Choosing moments to bound the energy of a C₁₁H₁₁ cation with one square in the Pariser–Parr–Pople model

The neutral parent is C₁₁H₁₁, with the SMILES [CH2]C(C=CC=C)=CC1=CC=C1. Its 11 carbons, numbered in that order, have one π orbital each, and the 11 bonds are 1–2–3–4–5–6, 7–8–9–10–11, 2–7 and 8–11. The Hamiltonian is H = −t Σ hᵢⱼ + U Σ nᵢ↑nᵢ↓ + Σ Vᵢⱼ(nᵢ − 1)(nⱼ − 1), where hᵢⱼ = Σσ (c†ᵢσ cⱼσ + h.c.) hops along a bond. Here t = 2.4 eV and U = 8 eV. The geometry is idealized as flat, with bonds of 1.4 Å, regular rings, radial bonds from the rings and 120° angles in the chains; 7–2–3–4, 3–2–7–8, 2–3–4–5, 3–4–5–6 and 2–7–8–11 are trans. The last sum has each pair of atoms once. At r Å apart, Vᵢⱼ is the screened form U/(2√(1 + 0.6117r²)) rounded to 0.01 eV, which at the shortest distances gives 2.70 eV at 1.40 Å, 2.17 eV at 1.98 Å and 1.87 eV at 2.42 Å.

E₀ is the lowest energy of this finite lattice model with 10 π electrons. Which of nine families of constraints raise a lower bound on it most cheaply?

Bounds are rounded outwards (lower ones down, upper ones up). Unless stated otherwise, gaps and percentages come from the printed numbers.

The Hückel levels are ±5.351, ±4.477, ±3.394, ±1.534, ±0.903 and 0 eV, so 10 free electrons close a shell below a gap of 0.903 eV, at a total of −31.32 eV. With the interaction, the best determinant found, with Sᶻ = 1, gives E₀ ≤ −19.708 eV, and a Lanczos vector of spin 0 over 213,444 determinants gives E₀ ≤ −21.441 eV. Their difference, 1.733 eV, serves as the correlation energy.

A ground state makes the matrix ⟨A†B⟩ positive semidefinite for A, B in any list of operators, and has ⟨A†(Σnᵢ − 10)⟩ = 0, so the least ⟨H⟩ under these conditions is a lower bound. The first list has 1, cᵢσ, nᵢ, nᵢ↑nᵢ↓, cᵢ↑cᵢ↓, the spins Sᵢ and their adjoints. Averaging over spin rotations leaves 407 unknown moments, and the bound is −31.461 eV. No state has the optimal moments found. They make atom 7 empty, single and double with probabilities p₀ = 0.005, p₁ = 0.995 and p₂ = 0.000, for which Cauchy–Schwarz limits √(⟨h₂₇⟩² + ⟨h₇₈⟩²) to √(8p₁)(√p₀ + √p₂) = 0.20, yet they have √(0.901² + 1.519²) = 1.77.

At atom 2 the equations of motion are
  [c₂↑, H] = −2.4c₁↑ − 2.4c₃↑ − 2.4c₇↑ + 8n₂↓c₂↑ + φc₂↑,
  [n₂↓c₂↑, H] = 8n₂↓c₂↑ + φn₂↓c₂↑ − 2.4(n₂↓c₁↑ − S⁻₂c₁↓ + c†₁↓c₂↑c₂↓) − 2.4(n₂↓c₃↑ − S⁻₂c₃↓ + c†₃↓c₂↑c₂↓) − 2.4(n₂↓c₇↑ − S⁻₂c₇↓ + c†₇↓c₂↑c₂↓),
where φ = 2.7(n₁ − 1) + 2.7(n₃ − 1) + 2.7(n₇ − 1) + 1.87(n₄ − 1) + … is the potential of the other atoms.
They suggest some of these nine candidates, each taken together with adjoints, spin-rotated images and i ↔ j:
- Hubbard operators: nᵢ↓cᵢ↑ on the 11 atoms
- hops: Σσ c†ᵢσ cⱼσ on the 11 bonds
- spin-flip hops: c†ᵢ↑cⱼ↓ on the 11 bonds
- spin-dressed electrons: Sᶻᵢcⱼ↑ + S⁻ᵢcⱼ↓ on the 11 bonds
- charge-dressed electrons: nᵢcⱼ↑ on the 11 bonds
- spin twists: Sᵢ×Sⱼ on the 11 bonds
- assisted hops: Σσ (nᵢ,−σ − ½)c†ᵢσ cⱼσ on the 11 bonds
- distant spin dressings: Sᶻᵢcₖ↑ + S⁻ᵢcₖ↓ on the 11 pairs i, k two bonds apart
- three-site density matrices: ρ ⪰ 0 on the 13 connected triples

Each round tries every candidate left. The table gives the share of the remaining gap that it closes, and in brackets the moments that it adds. Of those that close at least 2% and a third of the round's largest share, the best per added moment is kept. A row ends when its family is kept. We stop after six rounds. Figures for sets whose bounds aren't printed use unrounded values.

candidate | round 1 | round 2 | round 3 | round 4 | round 5 | round 6
Hubbard operators | 66% (165)
hops | 30% (330) | 10% (308) | 22% (308)
spin-flip hops | 3% (231) | 0% (209) | 0.4% (183) | 16% (155)
spin-dressed electrons | 0% (438) | 31% (603)
charge-dressed electrons | 35% (436) | 27% (601) | 32% (946) | 22% (907) | 18% (907) | 14% (790)
spin twists | 0% (55) | 0% (55) | 0.1% (55) | 0.5% (55) | 1% (139) | <0.1% (126)
assisted hops | 35% (906) | 8% (862) | 8% (862) | 19% (1172) | 14% (1172) | 9% (964)
distant spin dressings | 0% (436) | 27% (589) | 16% (950) | 21% (924) | 20% (905) | 19% (879)
three-site density matrices | 60% (950) | 45% (884) | 40% (741) | 46% (663) | 36% (663)

round | added | moments | largest block | seconds for the kept set | E₀ ≥ | gap/correlation energy
1 | Hubbard operators | 572 | 22 | 0.3 | −24.864 | 198%
2 | spin-dressed electrons | 1175 | 44 | 1.6 | −23.794 | 136%
3 | hops | 1483 | 44 | 3.1 | −23.270 | 106%
4 | spin-flip hops | 1638 | 44 | 3.1 | −22.982 | 89%
5 | three-site density matrices | 2301 | 44 | 7.3 | −22.424 | 57%
6 | distant spin dressings | 3180 | 66 | 16 | −22.240 | 46%

The spin-dressed electrons work together with the Hubbard operators: they raise the bound by under 0.001 eV in round 1, but by 1.070 eV in round 2. Once the Hubbard operators are in, the gain from assisted hops falls from 3.496 eV to 0.282 eV. Leaving one family out of the final set multiplies its gap by 1.54 (Hubbard operators), 1.47 (spin-dressed electrons), 1.55 (hops), 1.02 (spin-flip hops), 1.55 (three-site density matrices) and 1.23 (distant spin dressings).

Here are some uncertified moments of the optima found, beside the trial state's. Spin correlations are left out where the energy needn't fix them yet.

moment | round 1 | round 2 | round 6 | trial state
⟨n₁⟩ | 0.920 | 0.897 | 0.881 | 0.804
⟨n₂⟩ | 0.941 | 0.931 | 0.923 | 0.875
⟨n₃⟩ | 0.916 | 0.928 | 0.924 | 0.956
⟨n₄⟩ | 0.911 | 0.905 | 0.899 | 0.887
⟨n₅⟩ | 0.914 | 0.937 | 0.954 | 0.968
⟨n₁↑n₁↓⟩ | 0.053 | 0.063 | 0.058 | 0.042
⟨n₂↑n₂↓⟩ | 0.155 | 0.154 | 0.149 | 0.143
⟨n₃↑n₃↓⟩ | 0.095 | 0.123 | 0.126 | 0.152
⟨n₄↑n₄↓⟩ | 0.106 | 0.123 | 0.121 | 0.122
⟨n₅↑n₅↓⟩ | 0.127 | 0.139 | 0.145 | 0.151
⟨h₁₂⟩ | 1.293 | 1.236 | 1.202 | 1.137
⟨h₂₃⟩ | 0.935 | 0.964 | 0.940 | 0.921
⟨h₂₇⟩ | 0.945 | 0.951 | 0.941 | 0.995
⟨h₃₄⟩ | 1.306 | 1.307 | 1.333 | 1.390
⟨h₄₅⟩ | 1.054 | 1.075 | 0.998 | 0.917
⟨S₁·S₂⟩ | – | −0.268 | −0.255 | −0.199
⟨S₂·S₃⟩ | – | −0.162 | −0.147 | −0.118
⟨S₂·S₇⟩ | – | −0.163 | −0.149 | −0.132
⟨S₃·S₄⟩ | – | −0.275 | −0.294 | −0.313

The mean occupations per one-electron orbital, each rounded on its own, are:

level | round 1 | round 2 | round 6 | trial state
−5.351 | 1.973 | 1.952 | 1.939 | 1.943
−4.477 | 1.958 | 1.949 | 1.933 | 1.932
−3.394 | 1.918 | 1.919 | 1.907 | 1.902
−1.534 | 1.620 | 1.793 | 1.783 | 1.823
−0.903 | 1.328 | 1.253 | 1.236 | 0.976
0.000 | 0.770 | 0.732 | 0.756 | 1.000
0.903 | 0.246 | 0.175 | 0.159 | 0.136
1.534 | 0.134 | 0.116 | 0.132 | 0.125
3.394 | 0.037 | 0.051 | 0.065 | 0.064
4.477 | 0.012 | 0.035 | 0.050 | 0.052
5.351 | 0.003 | 0.026 | 0.041 | 0.047

With the multipliers checked in interval arithmetic, the families kept give −22.240 ≤ E₀ ≤ −21.441 eV. For the plain Hubbard model on the same graph, in units of t, here is the bracket with the first list and Hubbard operators, and the share of it that one more family closes.

model | Hubbard, U = 1t | Hubbard, U = 2t | Hubbard, U = 4t
E₀ ≤ | −10.899 | −9.207 | −7.097
E₀ ≥ | −11.223 | −10.048 | −8.496
hops | 0% | 0% | 0%
spin-flip hops | 0% | 0% | 0%
spin-dressed electrons | 62% | 50% | 50%
charge-dressed electrons | 19% | 11% | 11%
spin twists | 0% | 0% | 0%
assisted hops | 0% | 0.2% | 1%
distant spin dressings | 56% | 43% | 41%
three-site density matrices | 43% | 43% | 51%